Barta's bound for the XXZ model on a 10-site fragment of the triangular lattice

For 10 spins 1/2, H = Σ (−SᵢˣSⱼˣ − SᵢʸSⱼʸ − 0.5 SᵢᶻSⱼᶻ) over 15 bonds: 1–2, 1–3, 2–3, 3–4, 3–5, 4–5, 4–6, 5–6, 5–7, 6–7, 6–8, 7–8, 8–9, 8–10, 9–10. Bound the lowest energy E with total Sᶻ = 0, and the step from E to the lowest energy with Sᶻ = 1.

Bounds are rounded outwards (lower ones down, upper ones up) unless marked “about”, and the stars' minima are rounded down. Errors and the step's range come from the printed bounds.

Every exchange element is −1/2, though the graph has odd loops, so E ≥ min Hψ/ψ for any ψ > 0 on the 252 configurations with 5 spins down. If a counts antiparallel bonds, ψ = 1 has Hψ/ψ = −1.875 − 0.25a. As a is at most 11 and averages 15×2×5×5/(10×9) = 25/3, −4.625 ≤ E ≤ −3.958.

Take ψ = tᵃ with t = 1.05. Exchanging an antiparallel bond's spins adds −½t^(the change in a) to the diagonal energy. The worst configuration at each a:
a | configurations | down spins of the worst | Hψ/ψ
11 | 10 | {1,3,6,7,9} | 0.875 − ½(2 + 4t⁻¹ + 5t⁻²) ≥ −4.298
10 | 60 | {1,4,5,7,9} | 0.625 − ½(t + 5 + 3t⁻¹ + t⁻²) ≥ −4.283
9 | 76 | {1,3,5,7,9} | 0.375 − ½(t² + 4t + 4) ≥ −4.277
8 | 28 | {1,4,6,7,8} | 0.125 − ½(3t² + 2t + 2 + t⁻¹) ≥ −4.055
7 | 40 | {1,2,6,7,8} | −0.125 − ½(2t³ + 5t²) ≥ −4.039
6 | 20 | {1,4,5,6,7} | −0.375 − ½(t⁴ + t³ + t² + t + 1 + t⁻²) ≥ −3.592
5 | 12 | {1,3,4,5,6} | −0.625 − ½(t⁴ + t³ + t² + t + 1) ≥ −3.388
4 | 4 | {3…7} | −0.875 − ½(t⁴ + t³ + 2t²) ≥ −3.165
3 | 2 | {1…5} | −1.125 − ½(2t³ + t²) ≥ −2.834
So E ≥ −4.298. Raising t worsens the row a = 9, and lowering it a = 11. Numerically, those values of a hold 38% and 7.1% of the true state's weight.

For comparison, a star of d bonds with Sᶻ = m has its lowest level at −Δ/4 − ½√((d+1)²/4 + (Δ² − 1)m²) if |m| ≤ (d − 1)/2, where Δ = −0.5 is the zz coupling. Its polarized states, at Δd/4, lie higher. H is half the sum of the stars of 2, 3 and 4 bonds around every site, with the minima 0.125 − ½√(1.5² − 0.75×0.5²), 0.125 − 4/4 and 0.125 − ½√(2.5² − 0.75×0.5²), so E ≥ ½(−4×0.594 − 2×0.875 − 4×1.107) = −4.277.

The eigenvector certifies −4.08572 ≤ E ≤ −4.08571. Barta's and Rayleigh's bounds, each optimized, with parameters counted after symmetry and errors relative to that upper end:
  tᵃ (1 parameter): −4.284 (4.9%) and −4.042 (1.1%)
  a factor per bond (7 parameters): −4.192 (2.6%) and −4.0767 (0.22%)
  + pairs at distance 2 (12 parameters): −4.108 (0.55%) and −4.08556 (0.0037%)
  + all pairs (13 parameters): −4.0936 (0.19%) and −4.08562 (0.0022%)
Rayleigh's best t is about 1.132, and at its unrounded value Barta's bound is about −4.8.

With 4 spins down, such functions give [−4.015, −3.9994]. So by them alone the step lies between −4.015 + 4.08562 = 0.07062 and −3.9994 + 4.0936 = 0.0942. That sector's eigenvector certifies [−3.99948, −3.99947], and the two eigenvectors narrow the difference to [0.08623, 0.08625].